Bose–Bose mixture on the triangular lattice at filling 3/4 + 1/4

Each site of the infinite triangular lattice holds any number of bosons a and b, with n = n_a + n_b. A site has 6 neighbours.
H = −Σ_⟨ij⟩ K_ij + Σ u_i, with K_ij = a_i†a_j + b_i†b_j + h.c. and u = (5/2)n_a(n_a − 1) + (5/2)n_b(n_b − 1) − (5/2)n_a n_b.
Bound e, the lowest energy per site at mean density ⟨n_a⟩ = 3/4 and ⟨n_b⟩ = 1/4.

Bounds and percentage ranges are rounded outwards (lower ends down, upper ends up). Gaps and other percentages come from the printed numbers.

Anderson's bound writes H as a sum of overlapping cluster Hamiltonians h, each at least its lowest level. A chemical potential handles the density: replacing u by v = u + 5.04n_a + 7.31n_b shifts e by 5.6075. Each h conserves N = Σ n, so small N can be diagonalized (levels at or near the minimum are rounded down, to certified floors). For the tail of large N, h is bounded by a sum of one-site floors, since ±K_ij ≤ n_i + n_j, and minimizing over the composition gives u ≥ (5/8)n² − (5/2)n. Of the coefficients of n_a and n_b, the lower is used for n.
A bond has h = −K₁₂ + (1/6)(v₁ + v₂). On |a, b⟩, |ab, 0⟩ (symmetrized) it is [247/120, −2; −2, 197/120]. For N = 0…5 the lowest levels, with their (N_a, N_b), are 0, −0.1601 (1, 0), −0.1609 (1, 1), −0.1602 (2, 1), 0.008 (2, 2), 0.197 (3, 2), and none is below 0.554 from there to N = 10. For whole n the floor is (5/48)n² − (173/300)n ≥ 0.6n − 3.31 on each end, so h ≥ 0.6N − 6.62, which is at least −0.02 from N = 11 on. So e ≥ −5.6075 + 3 × (−0.1609) ≥ −6.091.

Trial states bound e from above. The best Gutzwiller product of one-site states that was found has probabilities P(0), P(1), … ≈ 0.332, 0.411, 0.194, 0.053, 0.009, 0.001, <0.001, … with |⟨a⟩| = 0.84 and |⟨b⟩| = 0.49. From its unrounded amplitudes, on-site energy 0.3702 and hopping −5.7128 give e ≤ −5.342. Products of clusters of 2 sites, holding 1/6 of the bonds, give −5.348.

In the table, a cluster's bonds first have equal weights within a class, each with its share of its ends. Then each u, n_a, n_b and bond gets its own weight. The chemical potential is optimized for every entry. Sectors up to the listed N are certified one by one, on symmetric states, which hold the lowest level by Perron–Frobenius. Gaps from the reweighted bounds to −5.348 are relative to T = 5.71, the size of the hopping energy in the cluster product.
clusters | sites | N ≤ | states in the largest sector | e ≥ (equal) | e ≥ (reweighted) | gap | seconds
bonds | 2 | 18 | 50 | −6.088 | −6.088 | 13% | 0.4
pairs of adjacent bonds | 3 | 27 | 6328 | −5.829 | −5.824 | 8.3% | 41
triangles | 3 | 21 | 876 | −5.817 | −5.817 | 8.2% | 5

At the optimum the 3-site cluster has N = 2, 3 and 4 with weights 0.25, 0.50 and 0.25, and P(n) ≈ 0.295, 0.454, 0.208, 0.041, 0.002, <0.001, …, against 0.331, 0.412, 0.194, 0.053, 0.009, 0.001, <0.001, … in the cluster product. Thus −5.817 ≤ e ≤ −5.348, and the Gutzwiller bound is too high by 0.10% to 8.4% of T.

With the hopping scaled by s, using reweighted bonds:
s | e ≥ | Gutzwiller e ≤
1/4 | −1.758 | −1.352
1/2 | −3.158 | −2.571
3/4 | −4.613 | −3.930
5/4 | −7.572 | −6.781
3/2 | −9.061 | −8.236
2 | −12.047 | −11.173
As e is concave in s, the true hopping energy at s = 1 is at least (−12.047 + 5.348)/1 = −6.699 and at most (−5.348 + 1.758)/0.75 < −4.786.